16 spin-polarized fermions on Haldane's sphere at 2l = 28 with Gaussian repulsion in the n = 1 level

N = 16 spin-polarized fermions share the 29 orbitals of one Landau level on a sphere, a finite shell with l = 14. That is one flux quantum below the value 2l = 2 N − 3 of the Moore–Read ν = 1/2 state. With n_m the number of pairs of angular momentum 2l − m (m odd), and Haldane's pseudopotentials V_m as coefficients,
H = 0.426 n₁ + 0.274 n₃ + 0.173 n₅ + 0.108 n₇ + 0.067 n₉ + 0.042 n₁₁ + 0.026 n₁₃ + 0.017 n₁₅ + 0.011 n₁₇ + 0.008 n₁₉ + 0.006 n₂₁ + 0.004 n₂₃ + 0.004 n₂₅ + 0.003 n₂₇.
These are the rounded values for exp(−r²/8) in the n = 1 Landau level, with r the chord in magnetic lengths ℓ and radius √13. There is no neutralizing background. Bound the ground-state energy E.

Bounds are rounded outwards (lower ones down, upper ones up), and the certificate's constant down. Gaps come from the printed numbers.

The 14 numbers n_m ≥ 0 sum to 120. Spread evenly over the pair states they give 16.582, the mean energy of all 6.8×10⁷ states. The occupations 00111111100000000111111111000 of the L_z orbitals give E ≤ 15.402. An unrestricted determinant (0.9 s) gives E ≤ 15.326. Gaps to the best upper bound are given as shares of the 1.256 gained below that mean.

Minimizing ⟨H⟩ over mean n_m, under conditions that every state obeys, bounds E from below. The rank-k density multipole has the square G_k = 16 + 2 Σ R_k(m) n_m ≥ 0, where the 6j symbol in R_k(m) = 29(−1)^m{14 14 28−m; 14 14 k} makes it a polynomial in x = (28 − m)(29 − m)/420 − 1: R₁ = x, R₂ = (420 x² + x − 140)/279. The 13 holes form h_m = n_m − (3/29) w_m ≥ 0 pairs in a channel of w_m states, so n₁ ≥ 165/29, n₃ ≥ 153/29, n₅ ≥ 141/29 and so on.
With G₁ alone, the minimum 8.760 has n₇ = 720/41 and n₉ ≈ 102.44, where R₁ ≈ 0.100, −0.095 and G₁ = 0. Dually, with rounded multipliers, every V_m ≥ 0.0870 + 0.2100 R₁, and Σ R_k n_m ≥ −8, so E ≥ 120·0.0870 − 8·0.2100 ≥ 8.760.
With G₁ and G₂ alone, the minimum 13.514 has n₅ ≈ 55.59, n₇ ≈ 35.27 and n₂₇ ≈ 29.14, where R₂ ≈ −0.352, −0.486, 0.986 and G₁ = G₂ = 0. Dually, again with rounded multipliers, every V_m ≥ 0.1354 + 0.2373 R₁ + 0.1052 R₂, so E ≥ 120·0.1354 − 8·0.3425 ≥ 13.508.
With G₁, …, G₃ alone, the minimum 14.923 has n₃ ≈ 32.55, n₅ ≈ 29.44, n₁₃ = 750/41 and n₁₇ ≈ 39.72, where R₃ ≈ −0.412, −0.401, 0.448, 0.227 and G₁ = G₂ = G₃ = 0.
With G₁, …, G₄ alone, the minimum 14.960 has n₁ ≈ 14.02, n₅ ≈ 29.71, n₇ ≈ 31.26, n₁₇ ≈ 41.65 and n₂₃ ≈ 3.36, where R₄ ≈ −0.214, 0.031, 0.336, −0.426, 0.388 and G₁ = G₂ = G₃ = G₄ = 0.
Each row gives the bound, and the multipole that its minimum violates most, both from unrounded n_m.
conditions | E ≥ | gap | worst multipole | time
G_k, k ≤ 1 | 8.760 | 523% | G₂ = −101 | <1 ms
G_k, k ≤ 2 | 13.514 | 144% | G₃ = −96 | 1 ms
G_k, k ≤ 3 | 14.923 | 32% | G₄ = −46 | 1 ms
G_k, k ≤ 4 | 14.960 | 29% | G₇ = −37 | 2 ms
G_k, k ≤ 5 | 14.960 | 29% | G₇ = −37 | 2 ms
G_k, k ≤ 6 | 14.961 | 29% | G₇ = −35 | 3 ms
G_k, k ≤ 8 | 14.967 | 29% | G₁₅ = −29 | 4 ms
G_k, k ≤ 10 | 14.967 | 29% | G₁₅ = −29 | 6 ms
G_k, k ≤ 12 | 14.967 | 29% | G₁₅ = −29 | 8 ms
G_k, k ≤ 16 | 14.974 | 28% | G₁₇ = −5.7 | 10 ms
G_k, k ≤ 20 | 14.975 | 28% | G₂₅ = −0.60 | 10 ms
G_k, k ≤ 28 | 14.975 | 28% | all ≥ 0 | 20 ms
all G_k, holes | 14.977 | 28% | all ≥ 0 | 40 ms
Onsager's choice, subtracting the potential's own multipole expansion, gives 14.918 (gap 32%).

A rounded certificate for the full linear program subtracts
0.1289 G₁ + 0.0686 G₂ + 0.0162 G₃ + 0.0009 G₄ + 0.0001 G₇ + 0.0003 G₁₅ + 0.0001 G₁₇ + 0.0002 G₁₈ + 0.0003 h₁₁ + 0.0004 h₂₁ + 0.0008 h₂₅ + 0.001 h₂₇
from H, leaving the constant −3.442204 and pair energies ≥ 0.153444. So E ≥ 120·0.153444 − 3.442204 ≥ 14.971. The best trial state's excess of 0.355 over that sits, by unrounded values, in G₂ (43%), G₁ (31%), G₃ (17%) and G₄ (4%), with the other 5% in smaller terms. The unrounded certificate, which isn't printed, proves the stronger 14.977.

For cubic O, O†O + OO† has no three-body part, so it constrains the n_m too. Its positivity for O = a†a†a† (T1: 37 blocks up to 5×5, 0.1 s) gives 14.988 (gap 27%). Adding O = a†a†a (T2: 41 blocks up to 14×14, 0.2 s) gives 15.026 (gap 24%). In all, 15.026 ≤ E ≤ 15.326, with the lower bound from the run with T2, whose own certificate isn't printed.

The mean n_m for m ≤ 19 at each optimum, and the structure factor from all the unrounded n_m (uncertified):
m | x | spread evenly | linear program | + T1, T2 | best trial
1 | 0.80 | 16.26 | 10.14 | 9.75 | 13.33
3 | 0.55 | 15.07 | 13.11 | 17.60 | 12.95
5 | 0.31 | 13.89 | 22.09 | 16.50 | 15.10
7 | 0.10 | 12.71 | 18.53 | 13.73 | 15.06
9 | −0.10 | 11.53 | 7.69 | 11.27 | 13.29
11 | −0.27 | 10.34 | 3.62 | 9.66 | 10.92
13 | −0.43 | 9.16 | 8.23 | 8.88 | 8.78
15 | −0.57 | 7.98 | 4.81 | 8.18 | 6.93
17 | −0.69 | 6.80 | 15.56 | 7.36 | 5.91
19 | −0.79 | 5.62 | 11.04 | 6.13 | 5.35
G_k/16 for k = 1, …, 12, linear program: 0, 0, 0, 0, 2.42, 0.44, 0, 0.94, 0.41, 1.00, 0.74, 0.23.
+ T1, T2: 0.00, 0.01, 0.07, 0.49, 1.03, 0.90, 0.83, 0.74, 0.64, 0.55, 0.48, 0.42.
Best trial: 0.05, 0.14, 0.23, 1.07, 0.54, 0.50, 0.52, 0.54, 0.57, 0.60, 0.57, 0.57.

Adding ⟨H⟩ ≤ 15.327 (just above the upper bound) and extremizing each quantity proves that every ground state has 8.06 ≤ ⟨n₁⟩ ≤ 16.39, 7.92 ≤ ⟨n₃⟩ ≤ 24.07, 1.49 ≤ ⟨G₄⟩ ≤ 28.55 and G₁ ≤ 2.36. As L(L + 1) = 210 G₁, its angular momentum is L ≤ 21, out of a possible 104.